The second S level of three bosons on a centre of charge 4, by projecting the repulsion

Three identical spinless bosons of unit mass and charge −1 move around a fixed charge Z = 4. In the continuum and in atomic units, H = Σᵢ(pᵢ²/2 − 4/rᵢ) + Σᵢ<ⱼ 1/rᵢⱼ. The sector S has L = 0 and even parity, with multiplets at E₁ ≤ E₂ ≤ …. Enclose E₂.

Bounds and ranges are rounded outwards (lower ends down, upper ends up), with the blocks' levels rounded down. The shares kept and each step's gap come from the printed numbers.

Without repulsion the orbitals lie at −8/n², and S begins with 1s³ at −24; 1s²2s at −18; 1s²3s at −16.889. So E₂ ≥ −18. As Z → ∞ the second level becomes 1s²2s. The hydrogenic Slater integrals of 1s²2s, in units of Z, are F⁰ = 5/8 for 1s²; F⁰ = 17/81, G⁰ = 16/729 for 1s2s.

For a projector P on pair functions, Cauchy–Schwarz gives 1/r₁₂ ≥ P(P r₁₂ P)⁻¹P (Bazley). With a single function this replaces ⟨1/r₁₂⟩ by 1/⟨r₁₂⟩. At Z = 4 the three pairs of 1s²2s S are:
pair | number | ⟨1/r₁₂⟩ | ⟨r₁₂⟩ | share kept
1s² S | 1 | F⁰ = 2.500 | 0.5469 | 73%
1s2s S | 2 | F⁰ + G⁰ = 0.9273 | 1.543 | 70%
Summed over pairs, that keeps 3.12 of a repulsion of 4.35.

Let P cover all pairs from 1s–2s, so that a boson outside this set feels no repulsion. Lower all omitted orbitals of each l to the first of them, written for instance ≥3s (Fox). This comparison Hamiltonian splits into blocks. The inner block, with all three in the set, has four states, starting at −18.406 and −14.734. The others have infinitely degenerate levels. Here are the lowest few, one for each symmetry of the core, which is named by its largest component:
1s² S + ≥3s: −14.123 − 8/9 ≥ −15.012
1s + ≥2p, ≥2p: −8.000 − 8/4 − 8/4 ≥ −12.000
The first undercuts −14.734, so E₂ ≥ −15.012.

Next we add hydrogenic shells or compact orbitals r^(l+j) exp(−8r), j = 0, 1, …, whose one-boson levels are also replaced by lower bounds. Compact (1,1) means one s and one p in all. At each step E₂ lies above the lesser of the two block columns, and below full CI in the same orbitals, all verified in interval arithmetic. Gaps are relative to 3.768, the best CI energy's rise above −18, and times leave out the integrals and the other moves.
step | added | states | inner block's second level | lowest other block | CI | gap | seconds | other moves tried, and their gaps
1 | 1s–2s | 4 | −14.734 | S + ≥3s at −15.012 | −13.347 | 44% | 0.03 | –
2 | 3s | 10 | −14.766 | S + ≥4s at −14.611 | −14.107 | 17% | <0.01 | compact (1,1): 32%
3 | compact (1,1) | 24 | −14.474 | S + ≥4s at −14.329 | −14.159 | 8.4% | 0.01 | 4s: 17%
4 | compact (2,2,1) | 59 | −14.356 | S + ≥4s at −14.230 | −14.206 | 4.0% | 0.02 | 4s: 8.1%
5 | compact (3,3,2,1) | 140 | −14.310 | S + ≥4s at −14.201 | −14.221 | 2.4% | 0.03 | 4s: 3.8%; 2p: 3.5%
6 | compact (5,4,3,2) | 345 | −14.284 | S + ≥4s at −14.190 | −14.228 | 1.5% | 0.1 | 4s: 2.3%; 2p: 2.0%
7 | compact (7,6,5,4,3) | 1237 | −14.265 | S + ≥4s at −14.179 | −14.231 | 0.90% | 0.1 | 4s: 1.4%; 2p: 1.2%
8 | 2p | 1374 | −14.261 | S + ≥4s at −14.179 | −14.232 | 0.77% | 0.1 | 4s: 0.90%
9 | 4s | 1499 | −14.260 | S + ≥5s at −13.999 | −14.232 | 0.74% | 0.2 | 3p: 0.77%
Step 2 moves the limiting block's ≥3s to ≥4s, worth 8(1/9 − 1/16) = 0.389, and the bound, now set by the inner block, gains 0.246. Thus −14.260 ≤ E₂ ≤ −14.232, from step 9.

These diagnostics are uncertified, and use unrounded values. The last CI state's repulsion of 3.19 comes mainly from the pair symmetries below. The fourth column is the share that the projection misses in each step's own CI state. The last is how far the second inner level, whichever state that then is, falls if this symmetry's repulsion is dropped.
symmetry | pairs | repulsion | missed at steps 1–9 | fall
S | 3.00 | 3.19 | 29%, 18%, 4.9%, 2.7%, 2.0%, 1.5%, 0.97%, 0.82%, 0.82% | 3.74
In all 0.026 is missed, 99.92% of it in S pairs, against a last gap of 0.028. Traces aside, the CI state (in brackets, the inner block's) has 2.997 (2.997) s and 0.003 (0.003) p bosons, and in unscreened orbitals it includes 53% (55%) 1s²2s, 42% (40%) 1s²3s, 1.7% (1.7%) 1s³ and 1.2% (1.2%) 1s2s².

The S continuum starts at the lowest S level of two bosons, which a separate calculation puts in [−13.656, −13.655]. So E₂ is bound by 0.576 to 0.605. Step 9's other eigenvalues put E₁ in [−17.356, −17.298]. With the inner block's next level in place of its second, the lower bound on E₃ first clears −14.232 at step 4, with −14.230, and reaches −13.999 at step 9, which proves E₃ − E₂ ≥ 0.233.

Beyond first order, Δ = E₂ + (9/8)Z² − 1.08865Z lies in [−0.615, −0.586]. Projection and CI at other charges give:
Z = 6 (1s–5s, 2p + 25 compact): E₂ in [−34.610, −34.557], Δ in [−0.642, −0.588]
Z = 10 (1s–5s, 2p + 25 compact): E₂ in [−102.306, −102.204], Δ in [−0.693, −0.590]